Mean-field theory and entanglement in the XY model on a graph of five sites and five bonds

Each site has a spin ½ with Pauli matrices X, Y, Z, and a string is a product of these. Is the lowest energy of a product of single-site states also a lower bound on the lowest eigenvalue E₀?
  (a) H = −2X₁X₂ − 2X₁X₃ + X₂X₄ + X₃X₄ − 2X₄X₅ − Y₁Y₂ − Y₁Y₃ + Y₂Y₄ + Y₃Y₄ − Y₄Y₅
  (b) H = −2X₁X₂ − 2X₁X₃ − 3X₂X₄ − 3X₃X₄ − 4X₄X₅ − Y₁Y₂ − Y₁Y₃ − Y₂Y₄ − Y₃Y₄ − Y₄Y₅

Bounds are rounded outwards (lower ones down, upper ones up). Percentages come from the rounded numbers as printed.

(a) Such a product, with Bloch vectors (xᵢ, yᵢ, zᵢ), has the energy E = −2x₁x₂ − 2x₁x₃ + x₂x₄ + x₃x₄ − 2x₄x₅ − y₁y₂ − y₁y₃ + y₂y₄ + y₃y₄ − y₄y₅. Each vector has length at most 1, so with one Lagrange multiplier for each site,
  L = 4(x₁² + y₁²) + 3(x₂² + y₂²) + 3(x₃² + y₃²) + 4(x₄² + y₄²) + 2(x₅² + y₅²) ≤ 16,
and completing the squares gives
  2E + L = 2(−x₄ + x₅)² + (1/2)(−y₄ + 2y₅)² + (2x₁ − x₂ − x₃)² + (1/2)(2x₂ − x₃ + x₄)² + (3/2)(x₃ + x₄)² + (1/3)(−y₁ + 3y₂ + y₄)² + (1/3)(−y₁ + 3y₃ + y₄)² + (2/15)(5y₁ + y₄)² + (27/10)y₄².
So every product of single-site states, and every mixture of them, has E ≥ −8.

Now allow entanglement, and start from the uniform mixture with X₁X₂ = X₁X₃ = X₄X₅ = 1, X₂X₄ = −1. With c = cos θ and s = sin θ, U = exp(iθG/2) has U†PU = cP + i·sPG if P anticommutes with G. Apply U in turn for
  G = X₂Z₄Y₅, c₁ = 15/17, s₁ = 8/17
  G = Z₁X₂Y₃, c₂ = 24/25, s₂ = −7/25
  G = Z₁Y₂X₃, c₃ = 24/25, s₃ = −7/25
  G = Y₃Z₄X₅, c₄ = 40/41, s₄ = 9/41
Only products of the fixed strings have nonzero means in the starting state, so ⟨X₁X₂⟩ = c₂ = 24/25, ⟨X₁X₃⟩ = c₃c₄ = 192/205, ⟨X₂X₄⟩ = −c₁c₃c₄ = −576/697, ⟨X₃X₄⟩ = −c₁c₂ = −72/85, ⟨X₄X₅⟩ = c₄ = 40/41, ⟨Y₁Y₂⟩ = −s₃ = 7/25, ⟨Y₁Y₃⟩ = −s₂ = 7/25, ⟨Y₂Y₄⟩ = −s₂s₃s₄ = −441/25625, ⟨Y₃Y₄⟩ = −s₄ = −9/41, ⟨Y₄Y₅⟩ = s₁ = 8/17. This gives ⟨H⟩ = −2·(24/25) − 2·(192/205) − 576/697 − 72/85 − 2·(40/41) − 7/25 − 7/25 − 441/25625 − 9/41 − 8/17 ≤ −8.6851. That is 8.6% deeper than the bound on products. So mean-field theory gives no lower bound, and every ground state is entangled.

On any set of mutually anticommuting strings P, Σ⟨P⟩² ≤ 1, because the operator Σ⟨P⟩P has the mean Σ⟨P⟩² and squares to that same number. These inequalities can be added with weights. The weighted sets
  5 × {X₁X₃, Y₁Y₂}
  5 × {X₁X₂, Y₁Y₃}
  1 × {X₁X₂, Y₂Y₄}
  1 × {X₃X₄, Y₂Y₄}
  1 × {X₁X₃, Y₃Y₄}
  2 × {X₄X₅, Y₂Y₄}
  4 × {X₄X₅, Y₃Y₄}
  3 × {X₂X₄, Y₄Y₅}
  2 × {X₃X₄, Y₄Y₅}
add up to 6⟨X₁X₂⟩² + 6⟨X₁X₃⟩² + 3⟨X₂X₄⟩² + 3⟨X₃X₄⟩² + 6⟨X₄X₅⟩² + 5⟨Y₁Y₂⟩² + 5⟨Y₁Y₃⟩² + 4⟨Y₂Y₄⟩² + 5⟨Y₃Y₄⟩² + 5⟨Y₄Y₅⟩² ≤ 24. By Cauchy–Schwarz, with each squared coupling divided by its coefficient in that sum,
  ⟨H⟩² ≤ 24·(4/6 + 4/6 + 1/3 + 1/3 + 4/6 + 1/5 + 1/5 + 1/4 + 1/5 + 1/5) = 446/5,
so all states have ⟨H⟩ ≥ −9.4446.

Hence −9.4446 ≤ E₀ ≤ −8.6851, a gap of 8.7% of the trial energy's depth below the spectrum's mean (at 0). Numerically (uncertified) E₀ ≈ −8.8676, so the lower bound has 76% of the slack.

(b) Here E = −2x₁x₂ − 2x₁x₃ − 3x₂x₄ − 3x₃x₄ − 4x₄x₅ − y₁y₂ − y₁y₃ − y₂y₄ − y₃y₄ − y₄y₅. With
  L = 4(x₁² + y₁²) + 5(x₂² + y₂²) + 5(x₃² + y₃²) + 10(x₄² + y₄²) + 4(x₅² + y₅²) ≤ 28,
we have
  2E + L = 4(−x₄ + x₅)² + (1/4)(−y₄ + 4y₅)² + (2x₁ − x₂ − x₃)² + (3/2)(−x₂ − x₃ + 2x₄)² + (5/2)(x₂ − x₃)² + (1/4)(4y₁ − y₂ − y₃)² + (1/76)(19y₂ − y₃ − 4y₄)² + (10/171)(9y₃ − 2y₄)² + (335/36)y₄².
So every product of single-site states has E ≥ −14.

Now allow entanglement, and take these blocks side by side (unnormalized, with Z = 1 on ↑):
  4|↑↑⟩ − 5|↑↓⟩ − 5|↓↑⟩ + 4|↓↓⟩ on sites 1 and 3, with ⟨X₁⟩ = ⟨X₃⟩ = −40/41, ⟨Y₁⟩ = ⟨Y₃⟩ = 0, ⟨X₁X₃⟩ = 1, ⟨Y₁Y₃⟩ = 9/41
  5|↑↑↑⟩ − 6|↑↑↓⟩ − 7|↑↓↑⟩ + 6|↑↓↓⟩ − 6|↓↑↑⟩ + 7|↓↑↓⟩ + 6|↓↓↑⟩ − 5|↓↓↓⟩ on sites 2, 4 and 5, with ⟨X₂⟩ = −72/73, ⟨Y₂⟩ = ⟨Y₄⟩ = 0, ⟨X₄⟩ = −71/73, ⟨X₂X₄⟩ = ⟨X₄X₅⟩ = 72/73, ⟨Y₂Y₄⟩ = ⟨Y₄Y₅⟩ = 12/73
A term's mean is the product of its parts' means in the blocks. This gives ⟨H⟩ = −2·(−40/41)·(−72/73) − 2 − 3·(72/73) − 3·(−40/41)·(−71/73) − 4·(72/73) − 9/41 − 12/73 − 12/73 ≤ −14.2235. That is 1.6% deeper than the bound on products, so the ground state is entangled.

The weighted sets
  4 × {X₁X₃, Y₁Y₂}
  4 × {X₁X₂, Y₁Y₃}
  2 × {X₂X₄, Y₁Y₂}
  2 × {X₃X₄, Y₁Y₃}
  3 × {X₃X₄, Y₂Y₄}
  2 × {X₄X₅, Y₂Y₄}
  6 × {X₄X₅, Y₃Y₄}
  4 × {X₂X₄, Y₄Y₅}
  1 × {X₃X₄, Y₄Y₅}
add up to 4⟨X₁X₂⟩² + 4⟨X₁X₃⟩² + 6⟨X₂X₄⟩² + 6⟨X₃X₄⟩² + 8⟨X₄X₅⟩² + 6⟨Y₁Y₂⟩² + 6⟨Y₁Y₃⟩² + 5⟨Y₂Y₄⟩² + 6⟨Y₃Y₄⟩² + 5⟨Y₄Y₅⟩² ≤ 28. By Cauchy–Schwarz,
  ⟨H⟩² ≤ 28·(4/4 + 4/4 + 9/6 + 9/6 + 16/8 + 1/6 + 1/6 + 1/5 + 1/6 + 1/5) = 1106/5,
so all states have ⟨H⟩ ≥ −14.8728.

Hence −14.8728 ≤ E₀ ≤ −14.2235, a gap of 4.6% of the trial energy's depth below the spectrum's mean (at 0). Numerically E₀ ≈ −14.4109, so the lower bound has 71% of the slack.